Bounds on ground-state correlations in the Hubbard model on the chain at n = 3/5

Spin-½ electrons move on an infinite one-dimensional lattice. The bonds are j–(j+1). Each site has two bonds.

  H = −Σ_bonds t T_ij + Σ_sites U d_i,

with T_ij = Σ_σ (c†_iσ c_jσ + h.c.), n_i = n_i↑ + n_i↓ and d_i = n_i↑ n_i↓. Here t = 1 and U = 4. There are n = 3/5 electrons per site, and e is the ground-state energy per site. What can be proved about ⟨d_0⟩ and ⟨T_01⟩ and about other local means, in any ground state averaged over the translations and point symmetries of H?

Bounds and proved ranges are rounded outwards (lower ends down, upper ends up), and a tiny safety margin can shift even round values. Percentages and ratios come from the printed numbers.

Averaging also over spin rotations changes none of the means bounded here. The state's expectation values (moments) have the given density, and obey four more kinds of constraint. Minimizing and maximizing a mean over all symmetric moments that do so is a semidefinite program, whose dual certifies the range.

Positivity: ⟨O†O⟩ ≥ 0 for every O on one bond, and for all linear combinations of the following. Operators are taken from windows: those of radius 0 to 7, counted in bonds, around the site 0 hold 1, 3, 5, 7, 9, 11, 13 and 15 sites. The largest supplies c_i; b_i. That of radius 4 supplies S_i; {n_i, n_i²}; c_i c_i; c†_i c_j; c_i c_j; ñ_i c_j; S_i c_j; c†_i c_j c_j; S_i S_j; S_i c_l; ñ_i c_l. Here a pair i, j is a bond; l is two bonds from i; ñ_i = n_i − 1; b_iσ = (2n_i,−σ − 1)c_iσ; S is the spin. Adjoints and all spin components are included. Positivity is also imposed for all O on the sites 0 1 2. These involve 759 moments and give e ≥ −0.8313.

Energy: a ground state lies below every trial state. Uncorrelated sites, filled at random so as to minimize just the on-site terms, have energy 0. A Hartree–Fock state in a quadrupled cell (local spins up to 0.19, hardly any net spin) gives e ≤ −0.6926. Matrix-product states of bond dimension 16, 40 and 100 give e ≤ −0.8061, −0.8094 and −0.8099. So the moments' energy is held below −0.8099.

Stationarity: ⟨[H, O]⟩ = 0 for every number-conserving O. A search among O of low degree gave 16 independent equations with no new moments, raising the bound to −0.8307. An example follows. We write P_ij = c†_i↑ c†_i↓ c_j↓ c_j↑ + h.c., X_ij = Σ_σ (c†_iσ c_jσ + h.c.) n_i,−σ, Y_ij = Σ_σ (c†_iσ c_jσ + h.c.)(n_i,−σ − n_j,−σ)², S_ij = ½ c†_i σ c_j + h.c. (σ being the Pauli matrices) and R_kij = c†_k↑ c†_k↓ (c_i↓ c_j↑ + c_j↓ c_i↑) + h.c.
O = Σ_σ n_i,−σ c†_iσ c_jσ − h.c., with i = 2, j = 1, gives after merging equivalent terms
  4⟨d_1⟩ − ⟨n_1 n_2⟩ + 4⟨S_1·S_2⟩ + 2⟨P_12⟩ + 2⟨Y_12⟩ + ⟨X_02⟩ − 0.5⟨n_2 T_13⟩ + 2⟨S_2·S_13⟩ + ⟨R_213⟩ = 0.
From the best trial state's unrounded means these terms are about 0.12, −0.26, −0.50, 0.09, 0.75, 0.12, −0.07, −0.43 and 0.18, which cancel to two decimals. Without stationarity, the moments found at the lowest and highest ⟨d_0⟩ make it −0.46 and 0.42.

Stability: the state is a ground state of H − μN for some chemical potential μ, so ⟨O†[H − μN, O]⟩ ≥ 0. This is imposed for linear combinations of one-site operators from the window of radius 4. Since μ is unknown, they have to conserve N. For Hermitian O it is the sum rule ⟨[O, [H, O]]⟩ ≥ 0:
  O = d_0 gives 2⟨X_01⟩ ≥ 0;
  O = n_0 gives 2⟨T_01⟩ ≥ 0.

The table has the proved ranges as constraints are added, and then as some are weakened again.
constraints | ⟨d_0⟩ | ⟨T_01⟩ | seconds
single bonds and energy | 0.0000 to 0.0976 | 0.809 to 1.201 | <0.1
positivity and energy | 0.0118 to 0.0469 | 0.857 to 0.998 | 6
+ stationarity | 0.0221 to 0.0370 | 0.898 to 0.958 | 6
+ stability | 0.0221 to 0.0370 | 0.898 to 0.958 | 6
all four, with the mean-field ceiling −0.6926 | 0.0067 to 0.0591 | 0.719 to 0.958 | 6
no energy ceiling | 0.0000 to 0.3001 | −0.001 to 0.958 | 5
no energy ceiling and no stability | 0.0000 to 0.3001 | −0.913 to 0.958 | 5
For ⟨d_0⟩, stationarity narrows the range by 58%. With no ceiling it is 20 times as wide. For ⟨T_01⟩, stationarity narrows the range by 57%. With no ceiling it is 16 times as wide, and there stability cuts 49% of the range.

With all constraints, the proved ranges are these, beside uncertified values.
mean | bonds apart | proved range | best trial state | mean field
⟨d_0⟩ | 0 | 0.0221 to 0.0370 | 0.0307 | 0.0538
⟨T_01⟩ | 1 | 0.898 to 0.958 | 0.933 | 0.908
⟨T_02⟩ | 2 | 0.401 to 0.581 | 0.516 | 0.416
⟨T_03⟩ | 3 | −0.039 to 0.177 | 0.109 | 0.040
⟨T_04⟩ | 4 | −0.298 to 0.010 | −0.157 | −0.151
⟨S_0·S_1⟩ | 1 | −0.144 to −0.089 | −0.125 | −0.071
⟨S_0·S_2⟩ | 2 | −0.126 to −0.023 | −0.061 | −0.051
⟨S_0·S_3⟩ | 3 | −0.126 to 0.115 | 0.010 | 0.0004
⟨S_0·S_4⟩ | 4 | −0.163 to 0.177 | 0.001 | 0.034
⟨n_0 n_1⟩ | 1 | 0.228 to 0.284 | 0.259 | 0.231
⟨n_0 n_2⟩ | 2 | 0.293 to 0.373 | 0.337 | 0.334
⟨n_0 n_3⟩ | 3 | 0.275 to 0.425 | 0.354 | 0.357
⟨n_0 n_4⟩ | 4 | 0.266 to 0.450 | 0.356 | 0.356
⟨P_01⟩ | 1 | 0.029 to 0.056 | 0.044 | 0.077
⟨P_02⟩ | 2 | −0.007 to 0.037 | 0.013 | 0.026
⟨P_03⟩ | 3 | −0.034 to 0.035 | −0.002 | 0.003

The sign of the spin correlation is antiferromagnetic for ⟨S_0·S_1⟩ and ⟨S_0·S_2⟩, and left open for ⟨S_0·S_3⟩ and ⟨S_0·S_4⟩. The ranges exclude the mean-field value of ⟨d_0⟩, ⟨S_0·S_1⟩ and ⟨P_01⟩. The energy itself is known to 2.6% of the 0.8099 gained over the uncorrelated sites: −0.8307 ≤ e ≤ −0.8099.